Two-electron density-matrix bounds for quartet GaSi at 3.5 Å, (7e, 8o)

The bond is stretched from 2.42 to 3.5 Å. H is the Coulomb Hamiltonian of 7 electrons in the 8 natural orbitals of a ⁴A₂ CASSCF/cc-pVDZ solution, with 19 inner orbitals (10 a₁, 1 a₂, 4 b₁, 4 b₂) kept full. This finite model is defined by its integrals in double precision, and its lower bounds say nothing about the continuum.

Orbitals (C2v labels; main atomic weights):
1 (a₁): Si 3sσ
2 (a₁): Ga 4sσ
3 (b₁), 4 (b₂): Si 3pπ
5 (a₁): σ; Si 3p 50%, Ga 4p 47%
6 (a₁): σ*; Si 3p 48%, Ga 4p 46%
7 (b₁), 8 (b₂): Ga 4pπ

The determinant Φ with occupations |22111000⟩ and unpaired spins up lies at −2212.0545 hartree. E is H's lowest quartet eigenvalue, in millihartree (mEh) from there, and −E will be called the correlation energy. How closely does each positivity condition bound E, and what does it forbid?

Energy bounds are rounded outwards (lower ones down, upper ones up). The gaps and percentages that follow come from the printed numbers, and are rounded down where marked ≥.

⟨H⟩ is linear in the one- and two-electron density matrices (the moments), so its minimum under conditions that every state obeys is a lower bound, here certified in interval arithmetic. The minimizing moments are called the optimum. With annihilators a, occupations n = a†a and their total N, ⟨B†B⟩ ≥ 0 for any linear combination B of monomials aa (D), a†a† (Q) or a†a (G). For aaa (T1) or a†aa (T2), the three-electron terms cancel in ⟨B†B + BB†⟩ ≥ 0. With S_z = S = 3/2, the sum rules are ⟨X(N↑ − 5)⟩ = ⟨X(N↓ − 2)⟩ = ⟨XS₊⟩ = 0 for X = 1 or a†a. They fix 10 ↑↑, 10 ↑↓ and 1 ↓↓ electron pairs, and 3, 18 and 15 hole pairs. The 876 distinct moments fill blocks of these sizes.
operators | A₁ | A₂ | B₁ | B₂
D, Q, ΔS_z = 0 | 24 | 8 | 16 | 16
D, Q, ΔS_z = ±1 | 8 | 4 | 8 | 8
G, ΔS_z = 0 | 48 | 16 | 32 | 32
G, ΔS_z = ±1 | 24 | 8 | 16 | 16
T1, ΔS_z = ±1/2 | 64 | 48 | 56 | 56
T1, ΔS_z = ±3/2 | 12 | 16 | 14 | 14
T2, ΔS_z = ±1/2 | 224 | 144 | 184 | 184
T2, ΔS_z = ±3/2 | 64 | 48 | 56 | 56

H couples Φ by V = 40 mEh to a function with occupations |22100101⟩ that lies Δ = 277 above it, so those two alone reach about Δ/2 − √(V² + Δ²/4) = −5.7. Full CI (352 ⁴A₂ functions) gives a state Ψ with the leading weights |22111000⟩ 0.904, |22100101⟩ 0.015, |22010110⟩ 0.015, |20111020⟩ 0.013, |20111002⟩ 0.013, |12111100⟩ 0.0077 and occupations 1.968, 1.925, 0.980, 0.980, 0.973, 0.062, 0.055, 0.055. Ψ proves E ≤ −47.752 and is numerically exact, so a lower bound's gap to that is its own slack. Among cheaper upper bounds, CISD (83 functions) gives −44.2, CISDT (220 functions) gives −46.68 and CISDTQ (330 functions) gives −47.727, with excitations counted by orbital occupations.

In the ladder, Pauli caps each spin orbital at one electron. An eigenvalue is the least value of a condition's mean square over B with coefficients of norm 1, and the last column has those below −10⁻⁵ of the next two conditions, at each optimum.
conditions | E ≥ | gap | gap over −E | seconds | eigenvalues
D | −2496 | 2448.248 | 5127% | 0.3 | Q −2.5, G −9.9
D+Pauli | −1594 | 1546.248 | 3238% | 0.3 | Q −0.98, G −4.1
DQ | −577 | 529.248 | 1108% | 0.3 | G −1.3, T1 −0.43
DG | −63.32 | 15.568 | 33% | 0.5 | Q −0.022, T1 −0.026
DQG | −55.18 | 7.428 | 16% | 0.5 | T1 −0.021, T2 −0.028
DQG+T1 | −50.71 | 2.958 | 6.2% | 1.0 | T2 −0.0068
DQG+T2 | −47.975 | 0.223 | 0.47% | 6.2 | T1 −0.00011
DQG+T1+T2 | −47.969 | 0.217 | 0.45% | 6.9 | –

D alone lets orbital 2 [Ga 4sσ] hold 3.46 electrons, and Pauli closes 37% of the D gap.

The D+Pauli optimum violates Q, for example on orbital 2 [Ga 4sσ]. For B = a†₂↑a†₂↓, B†B = (1−n₂↑)(1−n₂↓) = 1 − n₂↑ − n₂↓ + n₂↑n₂↓ has the mean 0.032 in Ψ, but −0.640 in that optimum. In all, Q closes 66% of the D+Pauli gap. Imposing this inequality alone gives E ≥ −1506, or 8.7% of the gain from Q.

The DQ optimum violates G, for example on orbitals 1 [Si 3sσ] and 2 [Ga 4sσ]. For B = a†₂↑a₁↓, B†B = n₁↓(1−n₂↑) = n₁↓ − n₁↓n₂↑ has the mean 0.032 in Ψ, but −0.641 in that optimum. In all, G closes 99% of the DQ gap. Imposing this inequality alone gives E ≥ −571, or 1.1% of the gain from G. All of G on these 2 orbitals gives E ≥ −559, or 3.4% of that gain.

The DG optimum violates Q, for example on orbitals 3, 4 [Si 3pπ]. For B = a†₃↑a†₄↑, B†B = (1−n₃↑)(1−n₄↑) = 1 − n₃↑ − n₄↑ + n₃↑n₄↑ has the mean 0.005 in Ψ, but −0.009 in that optimum. In all, Q closes 52% of the DG gap. Imposing this inequality alone gives E ≥ −63.29, or 0.4% of the gain from Q. All of Q on these 2 orbitals gives E ≥ −63.29, or 0.4% of that gain.

The DQG optimum violates T1, for example on orbitals 2 [Ga 4sσ] and 7, 8 [Ga 4pπ]. For B = a₈↑a₇↑a₂↓ (braces are anticommutators), {B†, B} = n₂↓n₇↑n₈↑ + (1−n₂↓)(1−n₇↑)(1−n₈↑) = 1 − n₂↓ − n₇↑ − n₈↑ + n₂↓n₇↑ + n₂↓n₈↑ + n₇↑n₈↑ has the mean 0.011 in Ψ, but −0.005 in that optimum. In all, T1 closes 60% of the DQG gap. Imposing this inequality alone gives E ≥ −55.16, or 0.4% of the gain from T1. All of T1 on these 3 orbitals gives E ≥ −55.15, or 0.7% of that gain.

The DQG optimum violates T2, for example on orbitals 3, 4 [Si 3pπ] and 7, 8 [Ga 4pπ]. Take B₁ = a†₄↓a₄↑a₃↑ and B₂ = a†₄↓a₈↑a₇↑.
rounded mean of | Ψ | DQG
{B₁†, B₁} = n₃↑n₄↑(1−n₄↓) + (1−n₃↑)(1−n₄↑)n₄↓ = n₄↓ + n₃↑n₄↑ − n₃↑n₄↓ − n₄↑n₄↓ | 0.9531 | 0.9302
{B₂†, B₂} = (1−n₄↓)n₇↑n₈↑ + n₄↓(1−n₇↑)(1−n₈↑) | 0.0069 | 0.0058
{B₁†, B₂} = [(1−n₄↓) + n₄↓]a†₃↑a†₄↑a₈↑a₇↑ = a†₃↑a†₄↑a₈↑a₇↑ | 0.0466 | 0.0871
In the last column the cross term's size exceeds the Cauchy–Schwarz limit √(0.9302×0.0058) = 0.0735. For B = B₁ − 8B₂, ⟨B†B + BB†⟩ = 0.9302 + 64×0.0058 − 16×0.0871 = −0.0922, against 0.6491 in Ψ. In all, T2 closes 97% of the DQG gap. Imposing this 2×2 block alone gains next to nothing. All of T2 on these 4 orbitals gives E ≥ −54.94, or 3.3% of the gain from T2.

The DQG+T1 optimum violates T2, for example on orbitals 1 [Si 3sσ] and 2 [Ga 4sσ]. For B = a†₂↑a₂↓a₁↓, {B†, B} = n₁↓(1−n₂↑)n₂↓ + (1−n₁↓)n₂↑(1−n₂↓) = n₂↑ − n₁↓n₂↑ + n₁↓n₂↓ − n₂↑n₂↓ has the mean 0.001 in Ψ, but −0.003 in that optimum. In all, T2 closes 93% of the DQG+T1 gap. Imposing this inequality alone gives E ≥ −50.69, or 0.7% of the gain from T2. All of T2 on these 2 orbitals gives E ≥ −50.67, or 1.5% of that gain.

The optima's moments, here and above, are uncertified. In this selection, n with no arrow counts both spins, and S is an orbital's spin.
rounded mean of | Ψ | DQG+T1+T2 | DQG+T1 | DQG | DQ
n₁ | 1.968 | 1.967 | 1.960 | 1.948 | 1.225
n₂ | 1.925 | 1.923 | 1.911 | 1.895 | 1.231
n₃, n₄ | 0.980 | 0.980 | 0.978 | 0.971 | 0.776
n₅ | 0.973 | 0.973 | 0.972 | 0.971 | 0.797
n₆ | 0.062 | 0.063 | 0.068 | 0.077 | 0.683
n₇, n₈ | 0.055 | 0.057 | 0.066 | 0.083 | 0.757
a†₇↑a†₇↓a₂↓a₂↑ | −0.112 | −0.112 | −0.116 | −0.122 | −0.160
a†₆↑a†₆↓a₁↓a₁↑ | −0.056 | −0.056 | −0.060 | −0.073 | 0.183
a†₆↑a†₆↓a₂↓a₂↑ | −0.040 | −0.041 | −0.051 | −0.049 | −0.185
S₃·S₄ | 0.238 | 0.238 | 0.235 | 0.233 | 0.041
S₃·S₅ | 0.230 | 0.229 | 0.225 | 0.218 | 0.059

So −47.969 ≤ E ≤ −47.752. CISD provably holds at least 44.2/55.18 ≥ 80.1% of the correlation energy by DQG, and 44.2/47.969 ≥ 92.1% by DQG+T1+T2.